Sobolev's inequality for an ellipsoidal well

A particle in three dimensions has H = −∇² − λv (ħ²/2m = 1), with v = s e^(−s) and s² = 3x² + xy + y² + 2yz + 9z². Enclose the coupling λ* above which it binds.

Bounds are rounded outwards (lower ones down, upper ones up). Their gap and ratio come from the rounded numbers as printed.

Sobolev's inequality ∫|∇ψ|² ≥ 3(π/2)^(4/3)‖ψ‖₆² and Hölder's exclude binding while λ(∫v^(3/2))^(2/3) ≤ 3(π/2)^(4/3). The form s² has the matrix [[3, 1/2, 0], [1/2, 1, 1], [0, 1, 9]], with determinant 87/4 and trace 13. As ∫s²v^(3/2) ds = 35√6·√π/81, ∫v^(3/2) = 4π·(35√6·√π/81)/√(87/4) = 280√58·π^(3/2)/2349, and λ* ≥ 3(190269π/2508800)^(1/3) > 1.85.

For a trial function f(s), cut off far out, |∇s|² averages to a third of the trace. Here f = (1 − e^(−s/2))/s has ∫s²f′² ds = 1/4 and ∫s²vf² ds = 13/36, so λ* ≤ (13/3)·(1/4)/(13/36) = 3.

So 1.85 ≤ λ* ≤ 3.00, a gap of 38% of the upper bound. The bounds' ratio is 1.62, of which a factor 1.55 is the arithmetic over the geometric mean of the matrix's eigenvalues.